O(4) quantum rotors on the nbo net

Each site of the infinite nbo net (the face and edge centres of a cubic lattice, with square-planar bonds) has a unit vector n with 4 components, whose squared angular momentum L² has levels l(l + 2). A site has 4 neighbours.
H = ½ Σ L_i² − 2 Σ_⟨ij⟩ n_i·n_j.
Bound the ground-state energy per site, e.

Bounds are rounded outwards (lower ones down, upper ones up). Gaps come from the printed bounds.

Write the coupling as −4n·γn, where the matrix γ has 1/4 on bonds. Then −1 ≤ γ ≤ 1, and dropping L² gives e ≥ −4. Next give each bond the share |γ_ij| of its ends' kinetic energy. Its ground state is rotation invariant, and there it is |γ_ij| times the pendulum L² − 8 cos θ, with cos θ = n_i·n_j, which is tridiagonal on the zonal harmonics C_l, since cos θ C_l = ((l + 2)C_(l+1) + l C_(l−1))/(2l + 2). Its off-diagonal entries are negative, so putting any positive numbers in place of the C_l bounds it by the least ratio of a row's value to its C_l. Successive ratios C_l/C_(l−1) = 0.417, 0.256, 0.171, 0.142, 1, 1, … give at least −3.337. The shares add up to ½ per site, so e ≥ −1.669.

Completing a square gives L_i² ≥ div F_i − F_i² for any tangent field F_i. For a matrix B = b(γ), let F_i be the part of (Bn)_i tangent to the sphere, and s = n_i·(Bn)_i. Then L_i² ≥ 3(B_ii − s) + s² − (Bn)_i², and s² − 3s ≥ −9/4. What is left of H is a quadratic form in unit vectors, which its extreme eigenvalue bounds, so
e ≥ (3/2) tr b − 9/8 − ½ max(b² + 8γ),
with the trace taken per site and the maximum over −1 ≤ γ ≤ 1. Closed walks give tr γ² = 4/4² = 1/4, tr γ⁴ = 28/4⁴ and tr γ⁶ = 248/4⁶, while tr γ = tr γ³ = tr γ⁵ = 0.
b = 2.5 − 1.6γ has tr b = 2.5 and b² + 8γ = 6.25 + 2.56γ² ≤ 8.81, so e ≥ −1.780.
b = 2.84 − 1.62γ − 0.74γ² has tr b = 2.655 and b² + 8γ = 8.0656 − 1.2016γ − 1.5788γ² + 2.3976γ³ + 0.5476γ⁴ ≤ 8.233, so e ≥ −1.259.
b = 2.85 − 1.4γ − 0.67γ² − 0.43γ³ has tr b = 2.6825 and b² + 8γ = 8.1225 + 0.02γ − 1.859γ² − 0.575γ³ + 1.6529γ⁴ + 0.5762γ⁵ + 0.1849γ⁶ ≤ 8.123, so e ≥ −1.163.
The spherical model's b = √(8 − 8γ) has tr b ≥ 2.72069 by Gauss quadrature, so e ≥ −1.044, which is the spin-wave energy less 9/8.

From above, independent rotors with |ψ|² = exp(κ cos θ) have ⟨cos θ⟩ = m(κ) = I₂(κ)/I₁(κ) and energy (3/8)κm − 4m². At κ = 4.3, m = 0.6789 and e ≤ −0.748. If |ψ|² is the distribution of the directions of correlated Gaussian vectors, the bound is only −0.620.

The table collects the lower bounds, by the degree of b. Gaps to −0.748 are relative to the best trial state's |e|, 0.748.
method | e ≥ | gap | seconds
single bonds | −1.669 | 123% | –
degree 1 | −1.780 | 138% | 0.006
degree 2 | −1.259 | 68% | 0.007
degree 3 | −1.163 | 55% | 0.008
degree 5 | −1.073 | 43% | 0.02
degree 8 | −1.051 | 41% | 0.05
square root | −1.044 | 40% | 0.09
So −1.044 ≤ e ≤ −0.748. Second-order perturbation theory gives −(2 × 4)/12 ≈ −0.667, above a trial state. Spin waves give −4 + 3/2 × 2.721 ≈ 0.08, above a trial state.

With N components, the coupling scaled as N(N − 1), and the better lower bound's gap relative to the size of the upper bound:
N | factor | e ≥ (bonds) | e ≥ (square root) | e ≤ | state | gap
2 | 1/6 | −0.298 | −0.237 | −0.153 | product | 55%
3 | 1/2 | −0.855 | −0.577 | −0.401 | product | 44%
5 | 5/3 | −2.75 | −1.65 | −1.19 | product | 39%
9 | 6 | −9.65 | −5.35 | −4.26 | Gaussian | 26%
16 | 20 | −31.76 | −16.87 | −14.87 | Gaussian | 13%
32 | 248/3 | −130.22 | −67.37 | −63.23 | Gaussian | 6.5%